The vorticity at which a superconducting ring nucleates in a uniform field

The linearized Ginzburg–Landau operator H = (−i∇ − A)² − 16r² acts on the continuum ring 1/2 < r < 1, with ∂ψ/∂r = 0 at r = 1/2 and ∂ψ/∂r = 0 at r = 1. The field is B = 6, in the hole too, plus a line of 0.25 flux quanta at the centre, so A_φ = 0.25/r + 3r. Which angular factor e^(imφ) has the lowest level E, and what is E?

Bounds are rounded outwards (lower ones down, upper ones up). Gaps come from the printed numbers.

The enclosed flux is Φ = 0.25 + 3r² quanta, and sector m has the potential (m − Φ)²/r² − 16r². Since 1 ≤ Φ ≤ 3.25, any m < 1 or m > 4 has a higher potential everywhere than the nearer of those two, and can't be lowest. Put r = 1/2 + ½x and call the radial function f(x). For f > 0 obeying the boundary conditions, a sector's lowest level lies within the range of Hf/f (Barta). When its numerator and denominator are expanded in x^j(1 − x)^(n − j), with n the larger degree, Hf/f is a weighted mean of the ratios of their coefficients. Numerical solutions suggest separating the sectors at −8.6.

m = 2: Hf = [−(16 + 32x + 16x²)f″ − (16 + 16x)f′ − (112x + 84x² + 28x³ + 7x⁴)f]/(4 + 8x + 4x²), with f′(1) = 0 and f′(0) = 0.
  f = 6 + 7x² − 6x³ + x⁴, f′ = 14x − 18x² + 4x³,
  Hf/f = (−224 − 768x + 296x² − 536x³ − 214x⁴ + 196x⁵ + 35x⁶ + 14x⁷ − 7x⁸)/(24 + 48x + 52x² + 32x³ − 16x⁴ − 16x⁵ + 4x⁶).
The ratios are −224/24 ≈ −9.33, −2560/240 ≈ −10.67, −11352/1060 ≈ −10.71, −27432/2696 ≈ −10.18, −41014/4284 ≈ −9.57, −39524/4304 ≈ −9.18, −23981/2640 ≈ −9.08, −8256/896 ≈ −9.21, −1208/128 ≈ −9.44, all below −8.6.

m = 1: Hf = [−(16 + 32x + 16x²)f″ − (16 + 16x)f′ − (16 + 64x + 60x² + 28x³ + 7x⁴)f]/(4 + 8x + 4x²).
  f = 6 + 3x² − 2x³, f′ = 6x − 6x²,
  Hf/f = (−192 − 480x − 120x² − 40x³ − 94x⁴ + 36x⁵ + 35x⁶ + 14x⁷)/(24 + 48x + 36x² + 16x³ − 4x⁴ − 8x⁵).
The ratios are −192/24 ≈ −8.00, −1824/216 ≈ −8.44, −7032/828 ≈ −8.49, −14560/1756 ≈ −8.29, −17774/2220 ≈ −8.01, −12918/1660 ≈ −7.78, −5159/672 ≈ −7.68, −841/112 ≈ −7.51, all above −8.6.

m = 3: Hf = [−(16 + 32x + 16x²)f″ − (16 + 16x)f′ + (48 − 160x − 108x² − 28x³ − 7x⁴)f]/(4 + 8x + 4x²).
  f = 8 + 20x² − 27x³ + 26x⁴ − 23x⁵ + 11x⁶ − 2x⁷, f′ = 40x − 81x² + 104x³ − 115x⁴ + 66x⁵ − 14x⁶,
  Hf/f = (−256 − 608x + 304x² − 5120x³ + 7976x⁴ − 3980x⁵ − 1408x⁶ + 1657x⁷ − 406x⁸ + 69x⁹ − 21x¹⁰ + 14x¹¹)/(32 + 64x + 112x² + 52x³ − 32x⁴ + 8x⁵ − 36x⁶ − 12x⁷ + 28x⁸ − 8x⁹).
The ratios are −256/32 ≈ −8.00, −3424/416 ≈ −8.23, −19856/2512 ≈ −7.90, −71984/9220 ≈ −7.81, −179480/22656 ≈ −7.92, −311924/38872 ≈ −8.02, −377696/47276 ≈ −7.99, −318179/40560 ≈ −7.84, −184682/23940 ≈ −7.71, −71347/9220 ≈ −7.74, −16681/2080 ≈ −8.02, −1779/208 ≈ −8.55, all above −8.6.

m = 4: Hf = [−(16 + 32x + 16x²)f″ − (16 + 16x)f′ + (128 − 208x − 132x² − 28x³ − 7x⁴)f]/(4 + 8x + 4x²).
  f = 2 + 3x² − 2x³, f′ = 6x − 6x²,
  Hf/f = (160 − 512x + 408x² − 648x³ + 6x⁴ + 180x⁵ + 35x⁶ + 14x⁷)/(8 + 16x + 20x² + 16x³ − 4x⁴ − 8x⁵).
The ratios are 160/8 ≈ 20.00, 608/72 ≈ 8.44, 696/284 ≈ 2.45, −688/636 ≈ −1.08, −3146/860 ≈ −3.66, −3930/684 ≈ −5.75, −2091/288 ≈ −7.26, −357/48 ≈ −7.44, all above −8.6.

So the ground state has m = 2. Polynomials fitted to flatten Hf/f about the numerical energies, checked exactly, for it and for m = 3, which lies about 1.54 higher:
degree | E ≥ | E ≤ | m = 3 level ≥ | ≤ | E's gap/splitting | seconds
3 | −10.4 | −7.9 | −9.9 | −5.0 | 1.6 | 0.01
4 | −10.1 | −9.0 | −9.1 | −6.8 | 0.71 | 0.01
6 | −9.580 | −9.503 | −8.11 | −7.88 | 0.050 | 0.02
8 | −9.5450 | −9.5403 | −8.007 | −7.990 | 0.0031 | 0.02
11 | −9.542735 | −9.542684 | −7.99886 | −7.99863 | 3.3e-5 | 0.03
15 | −9.542710130 | −9.542710035 | −7.99874961 | −7.99874908 | 6.2e-8 | 0.07

The candidate sectors' lowest levels are about −7.923 (m = 1), −9.543 (m = 2), −7.999 (m = 3) and −3.724 (m = 4).

The lowest sector as B is scaled, with the flux line fixed:
factor | m | lower | upper
0.3 | 1 | −10.1222 | −10.1221
0.55 | 1 | −9.9856 | −9.9855
0.85 | 2 | −9.6265 | −9.6264
1 | 2 | −9.5428 | −9.5427
1.1 | 2 | −9.3458 | −9.3457